A moment hierarchy for spins 1 on a tube of 4 stacked triangles

All 12 sites have spin s = 1. H = Σ J Sᵢ·Sⱼ over 21 bonds:
J = 1 on 1–2, 1–3, 1–4, 2–3, 2–5, 3–6, 4–5, 4–6, 4–7, 5–6, 5–8, 6–9, 7–8, 7–9, 7–10, 8–9, 8–11, 9–12, 10–11, 10–12, 11–12
It has 531,441 states and 12 site symmetries. Enclose its ground-state energy E₀.

Bounds are rounded outwards (lower ones down, upper ones up). Gaps and percentages come from the printed bounds.

Luttinger–Tisza. As a matrix, J + diag(μ) ⪰ 0 for μ = 2 on {1,2,3,10,11,12} and 3 on {4…9}. Then H + ½Σ μSᵢ² is a sum of squares, and E₀ ≥ −½Σ μ s(s+1) = −½(6×2×2 + 6×3×2) ≥ −30.000. With s² instead, unentangled states have ⟨H⟩ ≥ −15.000.

Or split H into solvable pieces and their symmetry images, and add up the minima. S(A) sums the spins on the sites A:
  0.5 S₄·S(1,5,6,7) ≥ −0.5×1×(4 + 1) = −2.5 [6 images]
  0.5 S₁·S(2,3,4) ≥ −0.5×1×(3 + 1) = −2 [6 images]
Pairs in several pieces get their full J: 2×0.5 = 1 on 1–2, 1–4, 4–5, 4–7 (and pairs equivalent by symmetry). So E₀ ≥ −6×2.5 − 6×2 = −27. Luttinger–Tisza's optimum would make 0.5 S₄·S(1,5,6,7) ≈ −3.00, below its minimum.

From above, couple spins of sizes a and b to c (a ⊗ b → c), step by step. In a coupled state Sᵢ acts as gᵢS(A) (projection theorem), with g = 1 at first. Joining A to B adds the energy K times the product S(A)·S(B), where K = Σ J gᵢgⱼ over the bonds between them:
  Align S(2,4) to 2: g = 1/2.
  Align S(5,7) to 2: g = 1/2.
  Align S(6,12) to 2: g = 1/2.
  Align S(8,10) to 2: g = 1/2.
  S(6,12) with S₉, 2 ⊗ 1 → 1: product (2 − 6 − 2)/2 = −3, K = 2×1×(1/2) = 1, energy −3; g scales by (6 − 3)/2 = 3/2 and −1/2.
  S₁ with S(6,9,12), 1 ⊗ 1 → 2: product (6 − 2 − 2)/2 = 1, K = 0, energy 0; g scales by 1/2 and 1/2.
  S(1,6,9,12) with S₃, 2 ⊗ 1 → 1: product (2 − 6 − 2)/2 = −3, K = 1×(1/2) + 1×(3/8) = 0.875, energy −2.625; g scales by (6 − 3)/2 = 3/2 and −1/2.
  S(8,10) with S₁₁, 2 ⊗ 1 → 1: product (2 − 6 − 2)/2 = −3, K = 2×1×(1/2) = 1, energy −3; g scales by (6 − 3)/2 = 3/2 and −1/2.
  S(1,3,6,9,12) with S(2,4), 1 ⊗ 2 → 1: product (2 − 2 − 6)/2 = −3, K = 2×1×(1/2)×(3/4) + 1×(−1/2)×(1/2) + 1×(1/2)×(9/16) = 25/32, energy −75/32; g scales by (2 − 3)/2 = −1/2 and 3/2.
  S(1,2,3,4,6,9,12) with S(5,7), 1 ⊗ 2 → 1: product (2 − 2 − 6)/2 = −3, K = 3×1×(1/2)×(3/4) + 1×(−9/32)×(1/2) + 1×(3/16)×(1/2) = 69/64, energy −207/64; g scales by (2 − 3)/2 = −1/2 and 3/2.
  S(1…7,9,12) with S(8,10,11), 1 ⊗ 1 → 0: product (0 − 2 − 2)/2 = −2, K = 3×1×(3/4)×(3/4) + 1×(−3/32)×(3/4) + 1×(9/64)×(3/4) + 1×(−1/2)×(9/64) = 423/256, energy −423/128.
So E₀ ≤ −2×3 − 2.625 − 75/32 − 207/64 − 423/128 = −2241/128, with S = 0.

Matrix-product states of spin 0 keeping 10, 30, 100 and 141 multiplets (1 s) certify E₀ ≤ −20.077, −20.159, −20.161 and −20.161. From below, minimize ⟨H⟩ over moments that obey ⟨O†O⟩ ≥ 0 for O in a growing span of operators, and two commutator conditions that any ground state meets. Quadratics are Sᵢ·Sⱼ, Sᵢ×Sⱼ and the symmetric traceless tensors SᵢᵃSⱼᵇ (also with i = j). Gaps are relative to the best trial energy, −20.161:
  the identity and the 12 spins, which is Luttinger–Tisza with the best μ (10 moments, <0.1 s): E₀ ≥ −30.000, gap 49%
  + quadratics on the 21 bonds (101 moments, <0.1 s): E₀ ≥ −21.209, gap 5.2%
  + quadratics on 45 pairs within distance 2 (205 moments, 0.2 s): E₀ ≥ −21.040, gap 4.4%
  + quadratics on all 66 pairs (232 moments, 0.3 s): E₀ ≥ −20.963, gap 4.0%
  + ⟨[H, Sᵢ·Sⱼ×Sₖ]⟩ = 0 (232 moments, 0.2 s): E₀ ≥ −20.953, gap 3.9%
  + ⟨[O†, [H, O]]⟩ ≥ 0 (232 moments, 0.8 s): E₀ ≥ −20.804, gap 3.2%
  + Sᵢ(Sⱼ·Sₖ) and Sᵢ·Sⱼ×Sₖ on connected sites (1230 moments, 3 s): E₀ ≥ −20.317, gap 0.77%
So −1.6931 ≤ E₀/12 ≤ −1.6800. Entanglement gains at least −15 + 20.161 = 5.161, and the enclosure's width, 0.156, is 3.0% of that.

The quadratics gain 9.037 in reaching −20.963. That bound falls to −21.521 (6% of the gain lost) without Sᵢ·Sⱼ, falls to −24.776 (42% of the gain lost) without Sᵢ×Sⱼ and falls to −21.010 (under 1% of the gain lost) without the tensors.

Uncertified mean ⟨Sᵢ·Sⱼ⟩ in the last relaxation (trial state in brackets), for 63 of the 66 pairs:
  distance 1: −0.745 (−0.728) on 6 pairs like 1–2, −1.419 (−1.423) on 6 pairs like 1–4, −0.637 (−0.631) on 6 pairs like 4–5, −1.171 (−1.157) on 3 pairs like 4–7
  distance 2: 0.494 (0.492) on 12 pairs like 1–5, 0.802 (0.815) on 6 pairs like 1–7, 0.442 (0.432) on 6 pairs like 4–8
  distance 3: −0.405 (−0.411) on 12 pairs like 1–8
  distance 4: 0.348 (0.359) on 6 pairs like 1–11
The pieces' gap of 34% arises as the trial state's unrounded correlations give 0.5 S₄·S(1,5,6,7) ≈ −1.92 against −2.5 and 0.5 S₁·S(2,3,4) ≈ −1.44 against −2.

With ⟨H⟩ at most the trial energy, quadratics and commutators certify that in any ground state ⟨Sᵢ·Sⱼ⟩, averaged over the 6 pairs like 4–5, is in [−0.748, −0.511], out of [−2, 1]. Likewise S(S+1) ≤ 2.9, so the total spin is at most 1.